Rydberg blockade on a king's graph with vacancies (13 atoms), at detuning Δ = 1

13 atoms sit on a square grid of spacing 1 (dots are empty):
  1  2  .  3
  4  5  6  7
  .  8  9 10
 11  . 12 13
A radius of 1.6 blockades 28 pairs. No such pair may be doubly excited. In units of half the Rabi frequency, H = −Σ σˣᵢ − Δk on the allowed configurations, where k counts excited atoms and Δ = 1. Bound the lowest energy E₀.

Bounds, including those on Hψ/ψ, ⟨k⟩ and the cliques' levels, are rounded outwards (lower ones down, upper ones up). Widths come from the printed bounds.

Keeping the blockade only inside the cliques {1,2,4,5}, {3,6,7}, {8,11}, {9,10,12,13} enlarges the space, which can only lower the energy. Each clique is then a superatom whose drive grows as √size, with lowest level −(1 + √(1 + 4×4))/2 > −2.562, −(1 + √(1 + 4×3))/2 > −2.303 and −(1 + √(1 + 4×2))/2 = −2, so E₀ ≥ −2×2.562 − 2.303 − 2 = −9.427.

Off-diagonal elements are ≤ 0, so E₀ ≥ min Hψ/ψ for any ψ > 0 (Barta). The N(k) configurations with k excitations leave at most F(k) atoms free to be excited. Take ψ = 0.64ᵏ. Then Hψ/ψ (last column) is lowest for an excited set that leaves the most free:
k | N | such a set | its free atoms | F | −k/0.64 − k − 0.64F ≥
0 | 1 | {} | {1…13} | 13 | −8.32
1 | 13 | {11} | {1…7,9,10,12,13} | 11 | −9.61
2 | 50 | {3,11} | {1,2,4,5,9,10,12,13} | 8 | −10.25
3 | 71 | {1,3,11} | {9,10,12,13} | 4 | −10.25
4 | 33 | {1,3,8,10} | {} | 0 | −10.25
So this ψ gives E₀ ≥ −10.25. From above, ψ = 0.8ᵏ weights the rows by N×0.64ᵏ ≈ 1, 8.32, 20.5, 18.6, 5.54. The unrounded weights give ⟨k⟩ ≥ 2.358, so E₀ ≤ −(1 + 2/0.8)⟨k⟩ ≤ −8.25.

Now let ψ be any function of k. Barta gives E₀ ≥ −10.13 if every ratio r(k) = ψ(k+1)/ψ(k) has F(k)r(k) ≤ 10.13 − k − k/r(k−1). Rounding each down:
  r(0) = 10.13/13 → 0.779
  r(1) = (10.13 − 1 − 1/0.779)/11 → 0.713
  r(2) = (10.13 − 2 − 2/0.713)/8 → 0.665
  r(3) = (10.13 − 3 − 3/0.665)/4 → 0.654
and finally 10.13 − 4 − 4/0.654 ≈ 0.014 ≥ 0. This is a tridiagonal eigenproblem with squared off-diagonals (k+1)F(k) = 13, 22, 24, 16. Rayleigh's upper bound replaces F(k) by its mean (k+1)N(k+1)/N(k), giving 13, 2²×50/13 ≈ 15.4, 3²×71/50 ≈ 12.8, 4²×33/71 ≈ 7.44.

Or each excited atom brings its own factor:
atoms | neighbours | factor | true occupation ≈
11 | 11: {8} | 1.08 | 0.64
3 | 3: {6,7} | 0.85 | 0.43
1 | 1: {2,4,5} | 0.68 | 0.20
13 | 13: {9,10,12} | 0.7 | 0.26
2 | 2: {1,4,5,6} | 0.68 | 0.15
4 | 4: {1,2,5,8} | 0.68 | 0.16
7 | 7: {3,6,9,10} | 0.76 | 0.15
12 | 12: {8,9,10,13} | 0.7 | 0.20
10 | 10: {6,7,9,12,13} | 0.64 | 0.10
5 | 5: {1,2,4,6,8,9} | 0.58 | 0.09
8 | 8: {4,5,6,9,11,12} | 0.84 | 0.05
6 | 6: {2,3,5,7,8,9,10} | 0.64 | 0.05
9 | 9: {5,6,7,8,10,12,13} | 0.55 | 0.06
Of the 168 configurations, none is worse than the first of these three:
  {2,7,8,13} excited, none free: −4 − 1/0.68 − 1/0.76 − 1/0.84 − 1/0.7 ≥ −9.406
  {1,7,8,13} excited, none free: −4 − 1/0.68 − 1/0.76 − 1/0.84 − 1/0.7 ≥ −9.406
  {2,3,8,10} excited, none free: −4 − 1/0.68 − 1/0.85 − 1/0.84 − 1/0.64 ≥ −9.401
So E₀ ≥ −9.406, against −10.25 with one factor.

Barta's and Rayleigh's bounds, each optimized separately, with parameters counted after symmetry and widths relative to the 4.6759 that driving provably gains below −4:
  ψ(k), from the two tridiagonal eigenvalues (4 parameters): [−10.1247, −8.2873], 39%
  a factor per excited atom (13 parameters): [−9.3897, −8.6450], 16%
  × a function of k (16 parameters): [−9.1524, −8.6473], 11%
  × a factor per free atom (25 parameters): [−8.8351, −8.6742], 3.4%
  × pair factors at distance 2 in the blockade graph (50 parameters): [−8.7632, −8.6749], 1.9%
  eigenvector (all 168 configurations): [−8.6760, −8.6759]

Eigenvectors also give E₀ ≥ −8.0596 at Δ = 0.75 and −9.331 at 1.25. By concavity in Δ, the ground state's ⟨k⟩ lies between 4(8.6759 − 8.0596) = 2.4652 and 4(9.331 − 8.6759) = 2.6204.